Interstitial ordering on the honeycomb lattice, with V₁, V₃ and W

The infinite honeycomb lattice consists of the integer points (x, y) with x − y not divisible by 3, with metric R² = x² + xy + y². Each site has an occupation n = 0 or 1, and H = Σ V nᵢnⱼ + Σ W nᵢnⱼnₖ, counting each pair once, with couplings labelled by symmetry class. The particles model guest atoms in one gallery of prismatic sites, ignoring any lower symmetry of the host. W acts on every image of the straight row (−1,0), (1,0), (2,0) (3 per site).

class | R² | example | pairs per site
1 | 1 | (1,0) to (0,1) | 3/2
3 | 4 | (−1,0) to (1,0) | 3/2

Bound the least energy per site E₀ at each filling θ from 0 to 1/2, for (V₁, V₃, W) = (5, −1, 1) and (5, −2, 1).

With spatial averages θ = ⟨n⟩, P = ⟨nᵢnⱼ⟩ and T = ⟨nᵢnⱼnₖ⟩, the energy per site is E = (3/2)V₁P₁ + (3/2)V₃P₃ + 3WT. An inequality that holds in every state of a small cluster can be averaged over all the cluster's symmetry images. That makes it a linear constraint on these moments in any configuration, periodic or not. Below, a, b, c, … are the values on a cluster's sites, in order, and brackets give the classes of their pairs. Coexisting domains of two structures attain the chord between their points (θ, E). Kanamori's method proves a chord to be E₀ by writing E minus the chord as a sum of nonnegative terms.

For (5, −1, 1), E = (15/2)P₁ − (3/2)P₃ + 3T. A search of periodic cells suggests these structures, with moments (θ, P₁, P₃, T):
I: the empty lattice; (0, 0, 0, 0); E = 0
II: particles only at (0,1), (2,1), with periods (2,2), (−2,4) (8-site 2×2 cell); (1/4, 0, 1/4, 0); E = −3/8
III: particles only at (0,−1), (5,0), (0,1), (2,1), (1,3), (1,5), with periods (3,3), (−3,6) (18-site 3×3 cell); (1/3, 0, 2/9, 0); E = −1/3
IV: particles only at (2,−2), (0,−1), (−2,0), (2,0), (4,0), (0,1), (5,1), (−2,2), (1,2), (3,2), (−1,3), (0,4), with periods (4,4), (−4,8) (32-site 4×4 cell); (3/8, 0, 3/16, 0); E = −9/32
V: particles only at (1,−3), (2,−2), (0,−1), (−2,0), (2,0), (4,0), (8,0), (−6,1), (0,1), (5,1), (−2,2), (1,2), (3,2), (−1,3), (4,3), (−3,4), (0,4), (2,4), (1,6), (1,8), with periods (5,5), (−5,10) (50-site 5×5 cell); (2/5, 0, 4/25, 0); E = −6/25
VI: particles only at (1,−3), (2,−2), (0,−1), (4,−1), (−5,0), (−2,0), (2,0), (5,0), (−4,1), (0,1), (6,1), (−2,2), (1,2), (3,2), (7,2), (−1,3), (4,3), (0,4), (2,4), (1,6), with periods (8,−4), (2,8) (48-site cell); (5/12, 0, 5/36, 0); E = −5/24
VII: particles only where x − y ≡ 2 mod 3 (2-site cell); (1/2, 0, 0, 0); E = 0

On the pair a (−1,0), b (1,0) [in class 3], L₁ = ⟨b(1−a)⟩ = θ − P₃ ≥ 0.
Chord I–II is exact, as E + (3/2)θ = (3/2)L₁ + (15/2)P₁ + 3T ≥ 0.
On the 5-site cluster a (1,0), b (2,0), c (−1,1), d (0,1), e (0,2), add these lines, whose means follow the arrows:
  2b − (a + c + d) → −θ
  3de + ab + ad + cd → 6P₁
  −3be → −3P₃
  ac + ce − 2bd → 0, in a further class 2, with R² = 3
Over 2⁵ states the least sum is −1, so L₂ = 1 − θ + 6P₁ − 3P₃ ≥ 0.
Chord II–III is exact, as E − ((1/2)θ − 1/2) = (1/2)L₂ + (9/2)P₁ + 3T ≥ 0.
On a (1,0), b (2,0), c (4,0), d (0,1), e (2,1), f (3,1), g (0,2), k (1,2), l (1,3), add:
  2d − (c + e + f + g + k) − 2l → −5θ
  3ek + 2(ad + cf + kl) + be + dg + ef + gk → 13P₁
  −bc − 2ak − 3de → −6P₃
  el + fk + gl − ae − 2dk → 0, in class 2
  ac + cl − 2df → 0, in a further class 5, with R² = 9
  2def + abc − cfl → 2T
Over 2⁹ states the least sum is −3, so L₃ = 3 − 5θ + 13P₁ − 6P₃ + 2T ≥ 0.
Chord III–IV is exact, as E − ((5/4)θ − 3/4) = (1/4)L₃ + (17/4)P₁ + (5/2)T ≥ 0.
On a (0,−2), b (2,−2), c (0,−1), d (1,−1), e (3,−1), f (−1,0), g (1,0), k (2,0), l (−1,1), m (0,1), o (2,1), p (−2,2), r (0,2), add:
  2(b + e + o + r) − (d + m) − 4(a + c + l + p) − 6(g + k) → −22θ
  5(dg + gm) + 4(ac + cd + ek + gk + ko + lm + lp) + 3(cf + fl) + 2(bd + mr) → 48P₁
  −2(bk + kr) − 3(cm + de + dl + mo) − 4fg → −20P₃
  3(ad + mp) + af + cg + dk + fp + gl + km − 2(be + dm + or) − 3(df + fm) → 0, in class 2
  ag + al + ck + cp + gp + kl − (do + em) − 2(bf + fr) → 0, in a further class 4, with R² = 7
  2fk − (ce + lo) → 0, in class 5
  2ap − (co + el) → 0, in a further class 6, with R² = 12
  2(ef + fo) − 2(ae + op) → 0, in a further class 7, with R² = 13
  4fgk + 3(cde + lmo) → 10T
Over 2¹³ states the least sum is −12, so L₄ = 6 − 11θ + 24P₁ − 10P₃ + 5T ≥ 0.
Chord IV–V is exact, as E − ((33/20)θ − 9/10) = (3/20)L₄ + (39/10)P₁ + (9/4)T ≥ 0.
On a cluster of 16 sites, optimized weights (not listed), checked on all 2¹⁶ states, give L₅ = 10 − 19θ + 42P₁ − 15P₃ + 3T ≥ 0.
Chord V–VI is exact, as E − ((19/10)θ − 1) = (1/10)L₅ + (33/10)P₁ + (27/10)T ≥ 0.
On a (0,2), b (2,0), c (1,0), d (0,1) [bc, cd, da in class 1; ab in 3], one of a = b, b ≠ c, c ≠ d, d ≠ a must fail. Their failure rates obey (2θ − 2P₃) + 3(1 − 2θ + 2P₁) ≥ 1, or L₆ = 1 − 2θ + 3P₁ − P₃ ≥ 0.
Chord VI–VII is not proved: E − ((5/2)θ − 14/11) = (1/22)L₅ + (9/11)L₆ + (69/22)P₁ + (63/22)T ≥ 0 falls 1/44 short, at moments (5/11, 0, 1/11, 0) for which no structure was found.

So at chemical potential μ the ground state has θ = 1/4 for −3/2 < μ < 1/2, θ = 1/3 for 1/2 < μ < 5/4, θ = 3/8 for 5/4 < μ < 33/20 and θ = 2/5 for 33/20 < μ < 19/10. This leaves out the structures next to an unproved chord. A linear program at fixed θ also bounds E₀, starting from the range that the one-site moment leaves each term alone (Fréchet's inequalities). The table gives its bound at the θ of II, III, IV, V, VI and VII as larger clusters are admitted, and the worst gap there, relative to the 15/8 by which VII beats a random arrangement with the same θ, which has E = 15/8.

θ | 1/4 | 1/3 | 3/8 | 2/5 | 5/12 | 1/2 | gap
each term alone (Fréchet) | −3/8 | −1/2 | −9/16 | −3/5 | −5/8 | −3/4 | 40%
plus L on ≤ 4 sites | −3/8 | −1/2 | −3/8 | −3/10 | −1/4 | 0 | 8.9%
plus L on ≤ 5 sites | −3/8 | −1/3 | −5/16 | −3/10 | −1/4 | 0 | 3.2%
plus L on ≤ 9 sites | −3/8 | −1/3 | −9/32 | −1/4 | −11/48 | 0 | 1.1%
plus L on ≤ 13 sites | −3/8 | −1/3 | −9/32 | −6/25 | −17/80 | 0 | 0.22%
plus L on ≤ 16 sites | −3/8 | −1/3 | −9/32 | −6/25 | −5/24 | 0 | 0

For (5, −2, 1), E = (15/2)P₁ − 3P₃ + 3T. The candidates are:
I: θ = 0, E = 0
II: θ = 1/4, E = −3/4
III: θ = 1/3, E = −2/3
IV: θ = 3/8, E = −9/16
V: θ = 2/5, E = −12/25
VIII: particles only where x − y ≡ 1, 4, 8, 11 mod 12 (8-site cell); (1/2, 1/12, 1/4, 0); E = −1/8

Chord I–II is exact, as E + 3θ = 3L₁ + (15/2)P₁ + 3T ≥ 0.
Chord II–III is exact, as E − (θ − 1) = L₂ + (3/2)P₁ + 3T ≥ 0.
Chord III–IV is exact, as E − ((5/2)θ − 3/2) = (1/2)L₃ + P₁ + 2T ≥ 0.
Chord IV–V is exact, as E − ((33/10)θ − 9/5) = (3/10)L₄ + (3/10)P₁ + (3/2)T ≥ 0.
Chord V–VIII is not proved: E − ((71/20)θ − 124/65) = (61/260)L₄ + (2/65)L₅ + (5/26)L₆ + (451/260)T ≥ 0 falls 1/130 short, at moments (6/13, 1/39, 2/13, 0) for which no structure was found.
So θ = 1/4 for −3 < μ < 1, θ = 1/3 for 1 < μ < 5/2 and θ = 3/8 for 5/2 < μ < 33/10. This leaves out the structures next to an unproved chord. At θ = 1/2 the linear program's bound, with Fréchet's inequalities always kept, drops from −1/8 to −3/20 without L₄ and −11/80 without L₆. No other single L matters there.

The searches whose results were kept took 3 s.